Stability against breakup of charges (+2, −1, +1, −1, −1) of masses (10, 2, 1.5, 1, 1) in a plane

Five point charges move in a continuous plane, with H = Σ pᵢ²/2mᵢ + Σᵢ<ⱼ qᵢqⱼ/rᵢⱼ and ħ = 1. Particles 1 to 5 have charges +2, −1, +1, −1, −1 and masses 10, 2, 1.5, 1, 1. E is the bottom of the spectrum, at zero total momentum, with identical particles symmetric in space. Labels such as 12 name groups of particles. Is there a bound state, and by how much?

All bounds are rounded outwards (lower ones down, upper ones up), with T and the required −V rounded up. Percentages come from the printed numbers and, except the first trial function's, are rounded down.

By the HVZ theorem the continuum starts at the lowest breakup into two fragments. A trial energy proves binding only against lower bounds on those. A fragment with no attraction counts as 0, and a pair with attraction −g/r and ν = 1/mᵢ + 1/mⱼ has −2g²/ν. Triples are bounded below by a verified local energy (Barta) or by their pairs, and quadruples by a splitting into triples. Upper bounds come from Gaussians or from their own breakups. Rounded outwards:
12: g = 2, ν = 0.6, energy [−13.3334, −13.3333]
14, 15: g = 2, ν = 1.1, energy [−7.2728, −7.2727]
23: g = 1, ν = 7/6, energy [−1.7143, −1.7142]
34, 35: g = 1, ν = 5/3, energy −1.2
123: [−13.3572, −13.3333], not shown to be below its pair 12
124, 125: [−15.9900, −15.9218], at least 19% below its pair 12
134, 135: [−7.2856, −7.2727], not shown to be below its pair 14
145: [−10.8188, −10.7860], at least 48% below its pair 14
234, 235: [−1.7476, −1.7376], at least 1.3% below its pair 23
345: [−1.3510, −1.3397], at least 11% below its pair 34
1234, 1235: [−16.3149, −15.9354]
1245: [−16.8178, −16.3230]
1345: [−11.2137, −10.8066]
2345: [−2.0672, −1.7376]

The breakups, up to symmetry, are:
fragments | their charges | energy
124 + 35 | 0, 0 | [−17.1900, −17.1218]
1245 + 3 | −1, +1 | [−16.8178, −16.3230]
1234 + 5 | +1, −1 | [−16.3149, −15.9354]
345 + 12 | −1, +1 | [−14.6844, −14.6730]
123 + 45 | +2, −2 | [−13.3572, −13.3333]
145 + 23 | 0, 0 | [−12.5331, −12.5002]
1345 + 2 | +1, −1 | [−11.2137, −10.8066]
234 + 15 | −1, +1 | [−9.0204, −9.0103]
134 + 25 | +2, −2 | [−7.2856, −7.2727]
2345 + 1 | −2, +2 | [−2.0672, −1.7376]
245 + 13 | −3, +3 | 0
The lowest is 124 + 35.

A first trial function is exp(−Σ aᵢⱼrᵢⱼ²), with a₁₂ = 17, a₁₄ = a₁₅ = 0.74, a₂₃ = 0.093, a₃₄ = a₃₅ = 0.19 and the rest zero. Its kinetic energy is Σaν ≈ (17 × 0.6 + 2 × 0.74 × 1.1 + 0.093 × 7/6 + 2 × 0.19 × 5/3) ≈ 12.57. Each ⟨1/r⟩ is √(2π/Ω), where Ω is the pair's resistance in a network of conductances aᵢⱼ: Ω₁₂ = 0.05858, Ω₁₃ = 2.533, Ω₁₄ = Ω₁₅ = 1.181, Ω₂₃ = 2.564, Ω₂₄ = Ω₂₅ = 1.234, Ω₃₄ = Ω₃₅ = 2.679, Ω₄₅ = 2.151. The potential energy is −2 × 10.36 + 2 × 1.575 − 4 × 2.307 − 1.565 + 2 × 2.256 − 2 × 1.531 + 1.709 ≈ −25.20. The total, about −12.63, is 27% short of −17.1900.

Sums of such Gaussians, symmetrized and with every aᵢⱼ locally optimized as a random search adds terms, under a growing cap on their widths, give in ball arithmetic the upper bounds U. Margins are relative, and rounded down.
Gaussians | U | margin below −17.1900 | below −17.1218 (no proof) | seconds
1 | −13.13 | −23.7% | −23.4% | 0.04
4 | −16.60 | −3.44% | −3.05% | 0.2
12 | −17.39 | 1.16% | 1.56% | 0.8
35 | −17.7095 | 3.02% | 3.43% | 2.3
100 | −17.7835 | 3.45% | 3.86% | 6.8
300 | −17.7975 | 3.53% | 3.94% | 32

U first passes −17.1900 with 12 Gaussians. The system is bound, by at least 0.607. A separate splitting of H into triples gives E ≥ −20.070, so the binding energy is at most 2.95.

In the last trial state (⟨1/r⟩ is rounded so as to raise the energy, and ⟨r⟩ is uncertified):
pairs | qᵢqⱼ | ⟨1/r⟩ | ⟨r⟩ | ⟨r⟩ of the pair alone
12 | −2 | 12.371 | 0.168 | 0.150
13 | +2 | 1.7535 | 0.842 | –
14, 15 | −2 | 4.0419 | 0.569 | 0.275
23 | −1 | 1.9047 | 0.849 | 0.583
24, 25 | +1 | 3.0996 | 0.608 | –
34, 35 | −1 | 2.2030 | 0.839 | 0.833
45 | +1 | 1.9201 | 0.863 | –
Its potential energy is thus V ≤ −35.594, and its kinetic energy is found to be T ≤ 24.051/m₁ + 19.414/m₂ + 1.0800/m₃ + 2.4830/m₄ + 2.4830/m₅. For other masses the same state, best dilated, gives E ≤ −V²/(4T). That proves binding if it's below each breakup whose fragments don't have opposite charges, since a 1/r tail binds any that do. For a fragment of three or more, lighter particles keep the lower bound, and ones f times as heavy at worst multiply it by f. For example:
change | T | E ≤ | those breakups ≥ | verdict
m₁ × 0.8 | 18.400 | −17.213 | −17.190 (124 + 35) | bound
m₁ × 1.25 | 17.318 | −18.289 | −21.188 (124 + 35) | undecided
m₂ × 0.8 | 20.225 | −15.660 | −17.190 (124 + 35) | undecided
m₂ × 1.25 | 15.857 | −19.974 | −21.188 (124 + 35) | undecided
m₃ × 0.8 | 17.979 | −17.616 | −17.081 (124 + 35) | bound
m₃ × 1.25 | 17.655 | −17.940 | −17.295 (124 + 35) | bound
m₄ × 0.8 | 18.419 | −17.196 | −17.190 (124 + 35) | bound
m₄ × 1.25 | 17.302 | −18.306 | −21.188 (124 + 35) | undecided
m₄ and m₅ × 0.8 | 19.040 | −16.635 | −17.034 (124 + 35) | undecided
m₄ and m₅ × 1.25 | 16.805 | −18.847 | −21.352 (124 + 35) | undecided
At the original masses it's enough that −V ≥ 34.984 > √(4 × 17.799 × 17.1900). The repulsions add up to at most 11.63 and can only raise thresholds, so they could all be 5.2% stronger.